TM gap above band 1 of a hexagonal photonic crystal of round rods, with plane group p3

Light in the plane of an infinite crystal obeys −∇²E = (2πν)² εE, for the field perpendicular to the plane, where ν is 1 over the vacuum wavelength. The cell is spanned by two unit vectors 120° apart. With centres in fractional coordinates, ε = 12 in discs of radius 0.14 centred at (0.4, 0.15), (3/4, 0.6) and (0.85, 1/4); ε = 12 in a disc of radius 0.07 centred at (1/3, 2/3); and ε = 1 elsewhere. Bound max ν₁(k) and min ν₂(k) over the Brillouin zone.

Bounds, including that on |k|, are rounded outwards (lower ones down, upper ones up). So are the percentages that bound gap/midgap, which come from the printed bounds on ν.

Wave vectors are listed in the reciprocal basis, so exp(2πi G·r) is periodic for integers G = (h, j), and |G|² = (4/3)[h² + hj + j²]. The discs fill f = 3×π×0.14²/(√3/2) ≈ 0.2133 and π×0.07²/(√3/2) ≈ 0.01778 of the cell. So ε has mean 3.542 and Fourier coefficients 11 × Σ f F S, where F = 2J₁(x)/x at x = 2π|G| × radius, and S is the mean of exp(−2πi G·r) over the centres. These are the first few, with each entry calculated from unrounded values:

G | G² | x | F | S | coefficient
(1, 0) | 4/3 | 1.02, 0.51 | 0.876, 0.968 | −0.074 + 0.407i, −0.5 − 0.866i | −0.246 + 0.673i
(1, 1) | 4 | 1.76, 0.88 | 0.660, 0.906 | −0.243 − 0.363i, 1 | −0.199 − 0.561i
(2, 0) | 16/3 | 2.03, 1.02 | 0.566, 0.876 | −0.333 + 0.634i, −0.5 + 0.866i | −0.528 + 0.990i
(1, 2) | 28/3 | 2.69, 1.34 | 0.332, 0.791 | 0.018 + 0.150i, −0.5 + 0.866i | −0.063 + 0.251i
(2, 1) | 28/3 | 2.69, 1.34 | 0.332, 0.791 | 0.904 + 0.010i, −0.5 − 0.866i | 0.626 − 0.126i
(3, 0) | 12 | 3.05, 1.52 | 0.211, 0.737 | −0.214 − 0.547i, 1 | 0.038 − 0.271i
(2, 2) | 16 | 3.52, 1.76 | 0.074, 0.660 | 0.270 − 0.196i, 1 | 0.176 − 0.034i

Write [g] for a function's matrix in the kept plane waves. Ritz's method, with [ε], gives upper bounds. By Cauchy–Schwarz, multiplication by a positive g is at least the operator that is [1/g]⁻¹ on those waves and 0 on the rest. Apply that to g = c − ε, with a constant c > 12. The omitted waves then decouple and see ε = c. So replacing [ε] by c − [1/g]⁻¹ gives lower bounds, so long as each omitted wave has |k + G|² ≥ cν².

For example, at k = (1/2, 0) keep the two waves with |k + G|² = 1/3, the next having 1. The better standing wave puts 0.2311 + 0.0652 of its square in the discs, so its Ritz value is ν² ≈ (1/3)/(0.2963×12 + 0.7037×1), and ν₁ ≤ 0.280. For ν = 0.225, c ≈ 19.75, and the replacement's larger eigenvalue is c − 1/(0.2963×0.12903 + 0.7037×0.053333) ≈ 6.551, at most |k|²/ν² ≈ 6.584. So ν₁ ≥ 0.225 there.

Symmetry and time reversal leave 1/6 of the zone, a triangle with corners Γ = (0, 0), K′ = (2/3, −1/3) and K = (1/3, 1/3). There |k| ≤ 0.667, so c = (least omitted |G| − 0.667)²/0.47², rounded down, serves up to ν = 0.47. Where a coarse search puts the edges:

waves | next G² | c | ν₁ at K′ | ν₂ at M = (1/2, 0) | time
13 | 16/3 | 12.2 | [0.200, 0.294] | [0.185, 0.328] | 4 ms
43 | 52/3 | 55.3 | [0.2842, 0.2882] | [0.3149, 0.3198] | 7 ms
121 | 48 | 177 | [0.28720, 0.28788] | [0.31853, 0.31931] | 43 ms
349 | 388/3 | 518 | [0.28768, 0.28782] | [0.31906, 0.31923] | 0.7 s

With 349 waves, the symmetry points and corners have:

k | vacuum ν² | ν₁ | ν₂
Γ | 0, 4/3 (×6) | [0.000, 0.001] | [0.442, 0.443]
M = (1/2, 0) | 1/3 (×2) | [0.265, 0.266] | [0.319, 0.320]
K′ | 4/9 (×3) | [0.287, 0.288] | [0.346, 0.347]

The quadratic form is convex in k. So on a triangle, the top Ritz value in the centre's lowest state is greatest at a corner, and bounds ν₁ from above. Five triangles give ν₁ ≤ 0.3223:

corners | its ν there
Γ, (1/3, −1/6), (1/6, 1/6) | 0.0126, 0.1751, 0.1751
(1/6, 1/6), (1/3, −1/6), (1/3, 1/12) | 0.1733, 0.1734, 0.2264
(1/6, 1/6), (1/3, 1/12), (1/4, 1/4) | 0.1754, 0.2243, 0.2518
(1/4, 1/4), (1/3, 1/12), K | 0.2505, 0.2303, 0.3127
(1/3, −1/6), K′, K | 0.1880, 0.3210, 0.3223

For ν₂, take the lower-bound form, replace it by its tangent in k at the centre, and add a large penalty, of rank one, on its own lowest state there. The least eigenvalue is then at most ν₂², and concave in k, so it's least at a corner. Five triangles give ν₂ ≥ 0.2933, as the worst cell keeps the better bound that the same test gave on a larger cell, from which it was cut:

corners | its ν there | bound kept from a larger cell
Γ, (1/3, −1/6), (1/6, 1/6) | 0.4368, 0.3869, 0.3869 | –
(1/6, 1/6), (1/3, −1/6), K | 0.3923, 0.3752, 0.2959 | –
(1/3, −1/6), (1/2, −1/4), (1/2, 0) | 0.3892, 0.3550, 0.2882 | 0.2933 on (1/3, −1/6), K′, (1/2, 0)
(1/3, −1/6), (1/2, 0), K | 0.3716, 0.3029, 0.3006 | –
(1/2, −1/4), K′, (1/2, 0) | 0.3512, 0.3315, 0.2978 | –

Now bisect the worst cell repeatedly, each half keeping its parent's bound if that is better.

triangles | max ν₁ ≤ | min ν₂ ≥ | gap/midgap ≥ | time
1 + 1 | 0.3350 | 0.2712 | not proved | 0.4 s
5 + 5 | 0.3223 | 0.2933 | not proved | 2.4 s
20 + 20 | 0.2906 | 0.3147 | 7.9% | 9.4 s
80 + 80 | 0.2879 | 0.3190 | 10.2% | 34 s

So 0.2879 < ν < 0.3190 has no TM mode. Conversely ν₁ ≥ 0.28768 at K′ and ν₂ ≤ 0.31923 at M = (1/2, 0), which encloses both edges and limits the ratio to 10.4%. Before rounding, the cutoff's uncertainty in those two levels makes up nearly all of the enclosures' combined width. The Ritz states of ν₁ at K and ν₂ at M = (1/2, 0) hold 90% and 81% of their electric energy where ε = 12.

TE modes fill this gap: band 1 runs from 0 at Γ to above 0.469 at K′.

With 151 waves and other sizes:

radius | max ν₁ | min ν₂
0.125, 0.055 | [0.310, 0.312] | [0.343, 0.345]
0.135, 0.065 | [0.294, 0.296] | [0.326, 0.328]
0.145, 0.075 | [0.280, 0.281] | [0.310, 0.312]
0.155, 0.085 | [0.267, 0.269] | [0.295, 0.297]

Raising ε anywhere lowers every frequency, so 0.296 < ν < 0.31 stays free of TM modes even if each radius errs independently by up to 0.005.